Gap between bands −2 and −1 in the continuum model of graphene twisted by 2°

Write wave vectors in the basis of two unit moiré reciprocal vectors, the second 60° anticlockwise of the first, so that G has integer entries and K = (1/3, 1/3). In one valley and in meV, layer 1 has 600 σ·p with p = k + G + K, and layer 2 has 600 σ·p with p = k + G − K. Tunnelling from 2 to 1 is T = Σ (70 + 100 σ·n) exp(iq·r), over q = (−1/3, −1/3), (2/3, −1/3), (−1/3, 2/3), where n is q's direction turned anticlockwise by 90°. Number the bands in order as …, −1, 1, …, continuing from the bare cones. Bound Δ = min E₋₁(k) − max E₋₂(k).

Bounds, including those on ‖W‖ and |k| below, are rounded outwards (lower ones down, upper ones up). Percentages and bounds on Δ come from the printed numbers.

T is 70 times one sum of three phases on its diagonal, and 100 times two others off it, and the three sums' squared sizes add up to 9. So W, which is all of H but the kinetic term, has ‖W‖ ≤ 3√(70² + 100²) ≤ 367.

H has no lowest level, so a truncated matrix A gives no bound by itself. In the window |E| < 340, and for |k| ≤ 0.578, an omitted wave keeps a margin d = 600(|G ± K| − 0.578) − 367 − 340. If every d is positive, the omitted block of H − E has an inverse between ±1/d, even while W is being switched on. So by the Schur complement, with N states kept, bands −2 and −1 lie between levels N/2 − 1 and N/2 of A − R and the same levels of A + R, where R = Σ W|p⟩⟨p|W/d over the omitted states. A bound counts only if it falls inside the window. Where a coarse search puts the edges:

states | least d | E₋₂ at (1/6, 0), in A | certified | E₋₁ at Γ, in A | certified
24 | 600(√(7/3) − 0.578) − 707 ≈ −137 | −183.18 | no bound | −155.05 | no bound
48 | 600(√(13/3) − 0.578) − 707 ≈ 195 | −182.70 | [−182.99, −182.36] | −154.57 | [−154.86, −154.24]
108 | 600(√(25/3) − 0.578) − 707 ≈ 678 | −182.688 | [−182.688, −182.687] | −154.565 | [−154.566, −154.565]

In A, E₋₂ is too low with 24 or 48 states, and E₋₁ is too low with 24 states. Threefold rotations leave 1/3 of the zone, a polygon with corners Γ = (0, 0), M′ = (1/2, −1/2), M = (0, 1/2), K′ = (2/3, −1/3) and K = (1/3, 1/3).

k | bare cones | E₋₂ | E₋₁
Γ | −346, −346 | [−203.4, −203.3] | [−154.6, −154.5]
M′ | −173, −173 | [−234.0, −233.9] | [−66.8, −66.7]
K | −346, 0 | [−292.8, −292.7] | [−0.1, 0.1]
K′ | −346, 0 | [−292.8, −292.7] | [−0.1, 0.1]

A is affine in k. On a triangle, the top Ritz value of A + R in the centre's states up to band −2 is convex, and so greatest at a corner. Six triangles give E₋₂ ≤ −139.4:

corners | top Ritz value there
Γ, M, K | −139.4, −219.9, −256.3
Γ, (1/3, −1/6), (1/6, 1/6) | −184.8, −175.8, −175.8
Γ, M′, K′ | −139.4, −219.9, −256.3
(1/6, 1/6), (1/3, −1/6), (1/3, 1/12) | −196.9, −160.3, −200.0
(1/6, 1/6), (1/3, 1/12), K | −214.2, −202.6, −284.2
(1/3, −1/6), K′, K | −183.5, −264.9, −170.9

For E₋₁, add to A − R a large multiple of the projector on the centre's states up to band −2. By its rank, the least eigenvalue is still at most the level that bounds E₋₁. That is concave, and so least at a corner. Six triangles give E₋₁ ≥ −184.9:

corners | least eigenvalue there
Γ, M, (1/6, 1/6) | −183.1, −80.2, −87.3
Γ, (1/3, −1/6), K | −184.9, −155.8, −71.4
Γ, M′, (1/3, −1/6) | −183.1, −80.2, −87.3
(1/6, 1/6), M, K | −86.9, −84.8, −17.5
(1/3, −1/6), M′, K′ | −86.9, −84.8, −17.5
(1/3, −1/6), K′, K | −104.4, −46.3, −136.7

Conversely, E₋₂ ≥ −181.64053 at about (0.210, 0), found by the bisection below, and E₋₁ ≤ −154.56522 at Γ, so Δ ≤ 27.07531. The slack is the distance to that, as a share of its size. Now bisect the worst cell repeatedly, each half keeping its parent's bound if that is better.

triangles | max E₋₂ ≤ | min E₋₁ ≥ | Δ ≥ | slack | time
6 + 6 | −139.4 | −184.9 | −45.5 | 268% | 0.2 s
24 + 24 | −175.8 | −159.9 | 15.9 | 41% | 1.1 s
100 + 100 | −181.589 | −154.566 | 27.023 | 0.19% | 4.8 s
400 + 100 | −181.64045 | −154.56530 | 27.07515 | 0.00059% | 11 s

So 27.07515 ≤ Δ ≤ 27.07531 meV. Discarding the cells whose bounds rule them out puts the maximum within 0.003 of (0.21, 0) and the minimum within 0.0012 of Γ, up to symmetry, so the gap is indirect.